Two-electron density-matrix bounds for methylenephosphorane (H₃PCH₂) with C–P at 2.4 Å, (8e, 8o)

The model geometry is Cs, with these bond lengths in Å: C–P 1.67; P–H1, P–H2 1.41; P–H3 1.45; C–H4, C–H5 1.09. Angles: H3–P–C 130°, H1–P–C 113°, H4–C–P 118°. Dihedrals: H3–P–C–H4 76°, H1–P–C–H4 −45°, H2–P–C–H4 −163°. From there C–P is set to 2.4 Å, the pieces moving rigidly. H is the Coulomb Hamiltonian of 8 electrons in the 8 natural orbitals of a ¹A′ CASSCF/cc-pVDZ solution, with 9 inner orbitals (7 a′, 2 a″) kept full. This finite model is defined by its integrals in double precision, and its lower bounds say nothing about the continuum.

Orbitals (Cs labels; main atomic weights):
1 (a′): σ(P–H); P 3s 40%, H1/H2 1s 24%, P 3p 14%
2 (a″): σ(P–H1, P–H2); H1/H2 1s 53%, P 3p 45%
3 (a′): σ(P–H3); P 3p 45%, H3 1s 33%
4 (a′): mixed; C 2p 43%, P 3p 35%
5 (a′): σ*(C–P, P–H3); C 2p 56%, P 3p 17%
6 (a′): σ*(P–H1, P–H2); H1/H2 1s 50%, P 3p 22%
7 (a″): σ*(P–H1, P–H2); P 3p 50%, H1/H2 1s 46%
8 (a′): σ*(C–P, P–H3); P 3p 39%, H3 1s 31%, non-valence 14%

The determinant Φ with occupations |22220000⟩ lies at −381.3190 hartree. E is H's lowest singlet eigenvalue, in millihartree (mEh) from there, and −E will be called the correlation energy. How closely does each positivity condition bound E, and what does it forbid?

Energy bounds are rounded outwards (lower ones down, upper ones up). The gaps and percentages that follow come from the printed numbers, and are rounded down where marked ≥.

⟨H⟩ is linear in the one- and two-electron density matrices (the moments), so its minimum under conditions that every state obeys is a lower bound, here certified in interval arithmetic. The minimizing moments are called the optimum. With annihilators a, occupations n = a†a and their total N, ⟨B†B⟩ ≥ 0 for any linear combination B of monomials aa (D), a†a† (Q) or a†a (G). For aaa (T1) or a†aa (T2), the three-electron terms cancel in ⟨B†B + BB†⟩ ≥ 0. The moments are spin-invariant, and obey the sum rules ⟨X(N − 8)⟩ = ⟨XS_z⟩ = 0 for X = 1 or a†a. So the 8 electrons form 10 singlet and 18 triplet pairs, as do the 8 holes. The 616 distinct moments fill blocks of these sizes.
operators | A′ | A″
D, Q, spin 0 | 24 | 12
D, Q, spin 1 | 16 | 12
G, spin 0 | 40 | 24
G, spin 1 | 40 | 24
T1, spin 1/2 | 94 | 74
T1, spin 3/2 | 26 | 30
T2, spin 1/2 | 288 | 224
T2, spin 3/2 | 120 | 104

H couples Φ by V = 87 mEh to a function with occupations |22202000⟩ that lies Δ = 453 above it, so those two alone reach about Δ/2 − √(V² + Δ²/4) = −16. Full CI (924 ¹A′ functions) gives a state Ψ with the leading weights |22220000⟩ 0.932, |22202000⟩ 0.031, |21120110⟩ 0.0039, |20220020⟩ 0.0037, |11220110⟩ 0.0037, |20220200⟩ 0.0027 and occupations 1.985, 1.975, 1.974, 1.927, 0.074, 0.024, 0.021, 0.019. Ψ proves E ≤ −66.1850 and is numerically exact, so a lower bound's gap to that is its own slack. Among cheaper upper bounds, CISD (87 functions) gives −63.0, CISDT (299 functions) gives −63.3 and CISDTQ (625 functions) gives −66.136.

In the ladder, Pauli caps each spin orbital at one electron. An eigenvalue is the least value of a condition's mean square over B with coefficients of norm 1, and the last column has those below −10⁻⁵ of the next two conditions, at each optimum.
conditions | E ≥ | gap | gap over −E | seconds | eigenvalues
D | −2740 | 2673.815 | 4040% | 0.1 | Q −2.7, G −10
D+Pauli | −1732 | 1665.815 | 2517% | 0.2 | Q −1.0, G −3.6
DQ | −172.6 | 106.415 | 161% | 0.2 | G −0.70, T1 −0.11
DG | −82.23 | 16.045 | 24% | 0.3 | Q −0.029, T1 −0.027
DQG | −78.93 | 12.745 | 19% | 0.3 | T1 −0.010, T2 −0.016
DQG+T1 | −68.70 | 2.515 | 3.8% | 0.7 | T2 −0.0018
DQG+T2 | −66.3104 | 0.1254 | 0.19% | 4.4 | –
DQG+T1+T2 | −66.3104 | 0.1254 | 0.19% | 5.0 | –

D alone lets orbital 1 [σ(P–H)] hold 3.70 electrons, and Pauli closes 38% of the D gap.

The D+Pauli optimum violates Q, for example on orbitals 2 [σ(P–H1, P–H2)] and 4 [mixed]. For B = a†₂↑a†₄↑, B†B = (1−n₂↑)(1−n₄↑) = 1 − n₂↑ − n₄↑ + n₂↑n₄↑ has the rounded mean 0.000 in Ψ, but −0.364 in that optimum. In all, Q closes 94% of the D+Pauli gap. Imposing this inequality alone gives E ≥ −1724, or 0.5% of the gain from Q. All of Q on these 2 orbitals gives E ≥ −1724, or 0.5% of that gain.

The DQ optimum violates G, for example on orbitals 2 [σ(P–H1, P–H2)], 4 [mixed], 5 [σ*(C–P, P–H3)] and 7 [σ*(P–H1, P–H2)]. Take B₁ = a†₅↓a₄↓, B₂ = a†₄↑a₅↑ and B₃ = a†₂↑a₇↑.
rounded mean of | Ψ | DQ
B₁†B₁ = n₄↓(1−n₅↓) = n₄↓ − n₄↓n₅↓ | 0.960 | 0.939
B₂†B₂ = (1−n₄↑)n₅↑ = n₅↑ − n₄↑n₅↑ | 0.034 | 0.060
B₃†B₃ = (1−n₂↑)n₇↑ = n₇↑ − n₂↑n₇↑ | 0.007 | 0.032
B₁†B₂ = a†₄↓a₅↓a†₄↑a₅↑ = a†₄↑a†₄↓a₅↓a₅↑ | −0.176 | −0.188
B₁†B₃ = a†₄↓a₅↓a†₂↑a₇↑ = −a†₂↑a†₄↓a₇↑a₅↓ | 0.016 | 0.176
B₂†B₃ = a†₅↑a₄↑a†₂↑a₇↑ = −a†₂↑a†₅↑a₇↑a₄↑ | −0.004 | 0.009
For B = B₁ + 2B₂ − 2B₃, the last column gives ⟨B†B⟩ = 0.939 + 4×0.060 + 4×0.032 − 4×0.188 − 4×0.176 − 8×0.009 = −0.221, against 0.388 in Ψ. In all, G closes 88% of the DQ gap. Imposing this 3×3 block alone gives E ≥ −170.3, or 2.5% of the gain from G. All of G on these 4 orbitals gives E ≥ −161.1, or 12% of that gain.

The DG optimum violates Q, for example on orbitals 3 [σ(P–H3)], 4 [mixed] and 5 [σ*(C–P, P–H3)]. Take B₁ = a†₅↑a†₅↓, B₂ = a†₄↑a†₄↓ and B₃ = a†₃↑a†₃↓.
rounded mean of | Ψ | DG
B₁†B₁ = (1−n₅↑)(1−n₅↓) = 1 − n₅↑ − n₅↓ + n₅↑n₅↓ | 0.959 | 0.957
B₂†B₂ = (1−n₄↑)(1−n₄↓) = 1 − n₄↑ − n₄↓ + n₄↑n₄↓ | 0.034 | 0.037
B₃†B₃ = (1−n₃↑)(1−n₃↓) = 1 − n₃↑ − n₃↓ + n₃↑n₃↓ | 0.007 | 0.007
B₁†B₂ = a₅↓a₅↑a†₄↑a†₄↓ = a†₄↑a†₄↓a₅↓a₅↑ | −0.176 | −0.184
B₁†B₃ = a₅↓a₅↑a†₃↑a†₃↓ = a†₃↑a†₃↓a₅↓a₅↑ | −0.023 | −0.033
B₂†B₃ = a₄↓a₄↑a†₃↑a†₃↓ = a†₃↑a†₃↓a₄↓a₄↑ | 0.004 | −0.007
For B = B₁ + 4B₂ + 3B₃, the last column gives ⟨B†B⟩ = 0.957 + 16×0.037 + 9×0.007 − 8×0.184 − 6×0.033 − 24×0.007 = −0.226, against 0.116 in Ψ. In all, Q closes 21% of the DG gap. Imposing this 3×3 block alone gives E ≥ −82.15, or 2.4% of the gain from Q. All of Q on these 3 orbitals gives E ≥ −82.10, or 3.9% of that gain.

The DQG optimum violates T1, for example on orbitals 1 [σ(P–H)], 2 [σ(P–H1, P–H2)], 6, 7 [σ*(P–H1, P–H2)] and 8 [σ*(C–P, P–H3)]. Take B₁ = a₈↓a₆↑a₂↑ and B₂ = a₈↓a₇↑a₁↑ (braces are anticommutators).
rounded mean of | Ψ | DQG
{B₁†, B₁} = n₂↑n₆↑n₈↓ + (1−n₂↑)(1−n₆↑)(1−n₈↓) = 1 − n₂↑ − n₆↑ − n₈↓ + n₂↑n₆↑ + n₂↑n₈↓ + n₆↑n₈↓ | 0.0081 | 0.0092
{B₂†, B₂} = n₁↑n₇↑n₈↓ + (1−n₁↑)(1−n₇↑)(1−n₈↓) | 0.0046 | −0.0006
{B₁†, B₂} = [n₈↓ + (1−n₈↓)]a†₂↑a†₆↑a₇↑a₁↑ = a†₂↑a†₆↑a₇↑a₁↑ | −0.0044 | −0.0039
The last column's −0.0006 for B₂ is already impossible, and the cross term makes it worse. For B = B₁ + 2B₂, ⟨B†B + BB†⟩ = 0.0092 − 4×0.0006 − 4×0.0039 = −0.0088, against 0.0089 in Ψ. In all, T1 closes 80% of the DQG gap. Imposing this 2×2 block alone gives E ≥ −78.84, or 0.9% of the gain from T1. All of T1 on these 5 orbitals gives E ≥ −78.13, or 7.8% of that gain.

The DQG optimum violates T2, for example on orbitals 1 [σ(P–H)], 2 [σ(P–H1, P–H2)] and 8 [σ*(C–P, P–H3)]. For B = a†₂↓a₈↓a₁↑, {B†, B} = n₁↑(1−n₂↓)n₈↓ + (1−n₁↑)n₂↓(1−n₈↓) = n₂↓ − n₁↑n₂↓ + n₁↑n₈↓ − n₂↓n₈↓ has the mean 0.0039 in Ψ, but −0.0017 in that optimum. In all, T2 closes 99.0% of the DQG gap. Imposing this inequality alone gives E ≥ −78.89, or 0.3% of the gain from T2. All of T2 on these 3 orbitals gives E ≥ −78.80, or 1.0% of that gain.

The DQG+T1 optimum violates T2, for example on orbitals 5 [σ*(C–P, P–H3)], 6, 7 [σ*(P–H1, P–H2)] and 8 [σ*(C–P, P–H3)]. Take B₁ = a†₇↓a₈↑a₇↑, B₂ = a†₆↓a₈↑a₆↑ and B₃ = a†₅↓a₈↑a₅↑.
rounded mean of | Ψ | DQG+T1
{B₁†, B₁} = n₇↑(1−n₇↓)n₈↑ + (1−n₇↑)n₇↓(1−n₈↑) = n₇↓ − n₇↑n₇↓ + n₇↑n₈↑ − n₇↓n₈↑ | 0.004827 | 0.004213
{B₂†, B₂} = n₆↑(1−n₆↓)n₈↑ + (1−n₆↑)n₆↓(1−n₈↑) | 0.004584 | 0.004036
{B₃†, B₃} = n₅↑(1−n₅↓)n₈↑ + (1−n₅↑)n₅↓(1−n₈↑) | 0.001308 | 0.001702
{B₁†, B₂} = [n₈↑ + (1−n₈↑)]a†₆↓a†₇↑a₇↓a₆↑ = a†₆↓a†₇↑a₇↓a₆↑ | −0.004145 | −0.003630
{B₁†, B₃} = [n₈↑ + (1−n₈↑)]a†₅↓a†₇↑a₇↓a₅↑ = a†₅↓a†₇↑a₇↓a₅↑ | −0.000556 | −0.000847
{B₂†, B₃} = [n₈↑ + (1−n₈↑)]a†₅↓a†₆↑a₆↓a₅↑ = a†₅↓a†₆↑a₆↓a₅↑ | −0.000258 | −0.000532
For B = 3B₁ + 3B₂ + 2B₃, the last column gives ⟨B†B + BB†⟩ = 9×0.004213 + 9×0.004036 + 4×0.001702 − 18×0.003630 − 12×0.000847 − 12×0.000532 = −0.000839, against 0.005553 in Ψ. In all, T2 closes 95% of the DQG+T1 gap. Imposing this 3×3 block alone gains next to nothing. All of T2 on these 4 orbitals gives E ≥ −68.68, or 0.8% of the gain from T2.

The optima's moments, here and above, are uncertified. In this selection, n with no arrow counts both spins, and S is an orbital's spin.
rounded mean of | Ψ | DQG+T1+T2 | DQG+T1 | DQG | DQ
n₁ | 1.985 | 1.985 | 1.984 | 1.976 | 1.931
n₂ | 1.975 | 1.975 | 1.973 | 1.972 | 1.932
n₃ | 1.974 | 1.974 | 1.973 | 1.971 | 1.932
n₄ | 1.927 | 1.927 | 1.924 | 1.923 | 1.879
n₅ | 0.074 | 0.075 | 0.077 | 0.078 | 0.121
n₆ | 0.024 | 0.024 | 0.026 | 0.027 | 0.069
n₇ | 0.021 | 0.021 | 0.022 | 0.028 | 0.068
n₈ | 0.019 | 0.019 | 0.020 | 0.025 | 0.069
a†₅↑a†₅↓a₄↓a₄↑ | −0.176 | −0.176 | −0.177 | −0.181 | −0.189
a†₇↑a†₇↓a₂↓a₂↑ | −0.063 | −0.063 | −0.066 | −0.067 | −0.165
a†₆↑a†₆↓a₂↓a₂↑ | −0.053 | −0.053 | −0.056 | −0.065 | −0.081
S₆·S₇ | −0.006 | −0.006 | −0.005 | −0.004 | −0.001

So −66.3104 ≤ E ≤ −66.1850. CISD provably holds at least 63.0/78.93 ≥ 79.8% of the correlation energy by DQG, and 63.0/66.3104 ≥ 95.0% by DQG+T1+T2.